Two qubits with XX coupling, and two modes with transverse and bond coupling

With Pauli matrices X, Y, Z and untruncated oscillators a and b, in units of a's quantum,
H = 1.5(Z₁ + Z₂) + 0.5X₁X₂ + a†a + b†b + 0.6(X₁ − X₂)(a + a†) + 0.3X₁X₂(b + b†).
Bound the ground energy E from below, by sums of squares and by constraints on the ground state's moments.

Bounds are rounded outwards (lower ones down, upper ones up). Gaps and percentages come from the printed numbers, unless stated otherwise.

H is real and commutes with Z₁Z₂(−1)^(a†a) and the relabelling (2 → 1, 1 → 2, a → −a). A Ritz state with up to 12 quanta gives E ≤ −3.3922775, which is S ≈ 0.351 below the uncoupled level at −3.041. Dropping the squares A†A with A = 0.6(X₁ − X₂) + a and A†A with A = 0.3X₁X₂ + b leaves −0.81 + 1.5(Z₁ + Z₂) + 1.22X₁X₂, so E ≥ −4.0486, a gap of 1.9 S.

Any other squares A†A may be dropped too, if what remains acts on the qubits alone. Letting A combine a, a†, b, b† and qubit operators of the same symmetry gives −3.4540, closing 91% of that gap. Further terms in A, the best pair first, with the runners-up in brackets:
X₁X₂a and X₁X₂a†: −3.4185, 96% closed (in their place, the pair with Z₁Z₂a would reach about −3.4289 and that with Y₁Y₂a −3.4343).
(X₁a − X₂a) and (X₁a† − X₂a†): −3.4041, 98% closed (in their place, the pair with (i(Y₁Z₂a − Z₁Y₂a)) would reach about −3.4079 and that with Z₁Z₂b −3.4164).

Pruned and rounded, such a certificate is H = R + Σ Qᵢⱼvᵢ†vⱼ, with Q positive semidefinite and given by its lower triangle:
v = (X₁ − X₂, X₁Z₂ − Z₁X₂, a, a†, X₁X₂a, X₁X₂a†),
Q = [0.392; 0.33, 0.303; 0.22, 0.144, 0.319; −0.172, −0.144, −0.128, 0.084; −0.31, −0.233, −0.111, 0.111, 0.404; −0.242, −0.233, −0.111, 0.111, 0.128, 0.193].
v = (X₁X₂, i(X₁Y₂ + Y₁X₂), Y₁Y₂, Z₁Z₂, b, b†),
Q = [0.194; −0.171, 0.2; −0.184, 0.249, 0.331; 0.081, −0.11, −0.146, 0.066; 0.258, −0.053, 0.068, −0.03, 0.985; 0.042, −0.053, −0.068, 0.03, 0, 0.015].
Expanding reproduces H's terms with oscillators, for example:
X₁a: 0.22 − 0.172 + 0.31 + 0.242 = 0.6
X₁X₂b: 0.258 + 0.042 = 0.3
a†a: 0.319 + 0.084 + 0.404 + 0.193 = 1
b†b: 0.985 + 0.015 = 1
iY₁a: 0.233 − 0.233 = 0
X₁Z₂a: 0.144 − 0.144 = 0
iX₁Y₂b: 0.053 − 0.053 = 0
Y₁Y₂b: 0.068 − 0.068 = 0
Z₁Z₂b: −0.03 + 0.03 = 0
a²: −0.128 + 0.128 = 0
What remains is R = −2.673 + 0.77X₁X₂ + 0.768(Y₁Y₂ − Z₁Z₂), whose lowest eigenvalue gives E ≥ −3.443. This short version closes 92% of the first gap.

Allowing every A that is linear in the oscillators is the same as minimizing ⟨H⟩ over moments of degree 2 with all ⟨A†A⟩ ≥ 0, and gives −3.39272. An eigenstate also has ⟨[H, O]⟩ = 0, which that optimum violates. Of the most violated cases, these four gain most, with shares from unrounded bounds:
[H, X₁ab] = −0.6b − 0.3X₂a + 0.6X₁X₂b − 2X₁ab + 3iY₁ab has the mean −0.0083. Imposed alone, it closes 3.5% of what is left.
[H, Z₁Z₂b] = 0.3Y₁Y₂ − Z₁Z₂b − 1.2i(Y₁Z₂ab + Y₁Z₂a†b − Z₁Y₂ab − Z₁Y₂a†b) has the mean 0.0063. Imposed alone, it closes 2.8% of what is left.
[H, X₁X₂b²] = −0.6b − 2X₁X₂b² + 3i(X₁Y₂b² + Y₁X₂b²) has the mean 0.016. Imposed alone, it closes 1.5% of what is left.
[H, X₁X₂b] = −0.3 − X₁X₂b + 3i(X₁Y₂b + Y₁X₂b) has the mean 0.0062. Imposed alone, it closes 1.4% of what is left.
A ground state has ⟨O†[H, O]⟩ ≥ 0 as well, since O cannot lower its energy. The cases that limit the fourth moments are
O = a²: ⟨1.2(X₁a†²a − X₂a†²a) + 2a†²a²⟩ ≤ 0.
O = ab: ⟨0.6(X₁a†b†b − X₂a†b†b) + 0.3X₁X₂a†b†a + 2a†b†ab⟩ ≤ 0.
O = b²: ⟨0.6X₁X₂b†²b + 2b†²b²⟩ ≤ 0.

In the table O runs over the products whose commutator fits the degree, and ⟨Oᵢ†[H, Oⱼ]⟩ is a positive matrix. A row keeps the bound from a subset of its constraints if that came out higher.
constraints | moments | lower bound | gap/S | time
degree 2: squares | 44 | −3.39272 | 0.0013 | 20 ms
and [H, O] | 44 | −3.39245 | 4.9e-4 | 20 ms
and O†[H, O] | 44 | −3.39245 | 4.9e-4 | 60 ms
degree 4: squares alone | 189 | −3.39272 | 0.0013 | 0.2 s
and O†[H, O] for O = a², ab, b² | 189 | −3.392315 | 1.1e-4 | 0.2 s
and [H, O] | 189 | −3.392290 | 3.6e-5 | 0.2 s
and O†[H, O] | 189 | −3.3922792* | 4.8e-6 | 1 s
*Proved, but the solver was too inaccurate to tell whether these constraints give more.
Squares of degree 4 alone gain nothing, as their quartic terms cannot cancel. The solver's residuals are bounded with the ground state's ‖aᵏψ‖ ≤ 1.2ᵏ and ‖bᵏψ‖ ≤ 0.3ᵏ, which follow from taking those powers for O. Maximizing ⟨H⟩ under the last row's constraints gives E ≤ −3.3922756 with no trial state.

With ⟨H⟩ held below the Ritz bound, the sixth row encloses these moments of the equal mixture of ground states:
moment | first row's optimum (uncertified) | proved
⟨Z₁⟩ | −0.832 | [−0.8327, −0.8325]
⟨X₁X₂⟩ | −0.378 | [−0.3783, −0.3780]
⟨X₁a⟩ | −0.405 | [−0.4042, −0.4037]
⟨X₁X₂b⟩ | −0.088 | [−0.0859, −0.0857]
⟨a²⟩ | 0.486 | [0.4845, 0.4850]
⟨a†a⟩ | 0.301 | [0.2997, 0.3001]
⟨b†b⟩ | 0.016 | [0.0156, 0.0157]